A one-dimensional mixture of three Bose gases with contact repulsion

Spinless particles fill an infinite line, with ħ = 1, total density 1 and pair potentials λc δ(x − x′). We bound the ground-state energy per particle, E, at λ = 0.02, 0.1, 0.5 and 2.

Species | Density | Mass | c with A | c with B | c with C
A (boson) | 0.5 | 1 | 5 | 3 | 3
B (boson) | 0.4 | 1 | 3 | 5 | 2
C (boson) | 0.1 | 1 | 3 | 2 | 4

Bounds on E and e(γ) are rounded outwards (lower ones down, upper ones up). Gaps come from the printed numbers.

A Lieb–Liniger gas of density n, inverse mass μ and coupling g has the energy density μn³e(γ)/2, with γ = g/(μn). Here e rises from γ at weak coupling to π²/3, and is enclosed from its integral equation, at the unrounded γ. The lowest state of any symmetry is bosonic, so this is a lower bound for any set of species that share μ and g. Split H into such pieces, where the μ's of those that hold a species add to at most its 1/mass, and the g's of those that hold a pair to at most its λc. The pieces' energies add to a lower bound.

λ | Piece | n | μ | g | γ | e(γ) ≥ | Energy
0.02 | ABC | 1 | 0.46 | 0.04 | 0.0870 | 0.07656 | 0.017609
0.02 | AB | 0.9 | 0.21 | 0.02 | 0.106 | 0.09193 | 0.007037
0.02 | AC | 0.6 | 0.18 | 0.02 | 0.185 | 0.1535 | 0.002984
0.02 | A | 0.5 | 0.15 | 0.02 | 0.267 | 0.2128 | 0.001995
0.02 | B | 0.4 | 0.33 | 0.04 | 0.303 | 0.2381 | 0.002514
0.02 | C | 0.1 | 0.36 | 0.02 | 0.556 | 0.3995 | 0.000072
So E ≥ 0.03221.
0.1 | ABC | 1 | 0.48 | 0.2 | 0.417 | 0.3136 | 0.07526
0.1 | AB | 0.9 | 0.21 | 0.1 | 0.529 | 0.3836 | 0.02936
0.1 | AC | 0.6 | 0.17 | 0.1 | 0.980 | 0.6295 | 0.01156
0.1 | A | 0.5 | 0.14 | 0.1 | 1.43 | 0.8327 | 0.00729
0.1 | B | 0.4 | 0.31 | 0.2 | 1.61 | 0.9074 | 0.00900
0.1 | C | 0.1 | 0.35 | 0.1 | 2.86 | 1.313 | 0.00023
So E ≥ 0.1327.
0.5 | ABC | 1 | 0.53 | 1 | 1.89 | 1.010 | 0.2677
0.5 | AB | 0.9 | 0.23 | 0.5 | 2.42 | 1.186 | 0.0994
0.5 | AC | 0.6 | 0.16 | 0.5 | 5.21 | 1.802 | 0.0311
0.5 | A | 0.5 | 0.08 | 0.5 | 12.5 | 2.461 | 0.0123
0.5 | B | 0.4 | 0.24 | 1 | 10.4 | 2.339 | 0.0180
0.5 | C | 0.1 | 0.31 | 0.5 | 16.1 | 2.612 | 0.0004
So E ≥ 0.428.
2 | ABC | 1 | 0.72 | 4 | 5.56 | 1.855 | 0.6678
2 | AB | 0.9 | 0.278 | 2 | 7.99 | 2.145 | 0.2174
2 | A | 0.5 | 0.002 | 4 | 4000 | 3.286 | 0.0004
2 | B | 0.4 | 0.002 | 4 | 5000 | 3.287 | 0.0002
2 | C | 0.1 | 0.28 | 4 | 143 | 3.199 | 0.0004
So E ≥ 0.886. Unused coupling: AC 2.

From above, a group of species shares one Lieb–Liniger wavefunction, with μ averaged over its particles and g over its pairs. Groups that overlap are independent, and add the mean field λc n n′ for each two of their species.

λ | Group | n | μ | g | γ | e(γ) ≤ | Energy
0.02 | ABC | 1 | 1 | 0.075 | 0.0750 | 0.06665 | 0.033325
So E ≤ 0.03333.
0.1 | ABC | 1 | 1 | 0.375 | 0.375 | 0.2866 | 0.14330
So E ≤ 0.1433.
0.5 | ABC | 1 | 1 | 1.875 | 1.88 | 1.007 | 0.5035
So E ≤ 0.504.
2 | ABC | 1 | 1 | 7.5 | 7.50 | 2.097 | 1.0485
So E ≤ 1.049.

Method | λ = 0.02 | λ = 0.1 | λ = 0.5 | λ = 2
E ≥, pieces of one species (0.02 s per λ) | 0.01698 | 0.0649 | 0.174 | 0.262
E ≥, pieces of up to two species (0.07 s) | 0.03118 | 0.1273 | 0.398 | 0.737
E ≥, pieces of up to three species (0.06 s) | 0.03221 | 0.1327 | 0.428 | 0.886
E ≤, all independent | 0.03359 | 0.1480 | 0.590 | 1.923
E ≤, one group | 0.03333 | 0.1433 | 0.504 | 1.049
E ≤, all apart | 0.04276 | 0.1797 | 0.598 | 1.148
E ≤, best grouping | 0.03333 | 0.1433 | 0.504 | 1.049
best gap/upper bound | 3.4% | 7.4% | 15% | 16%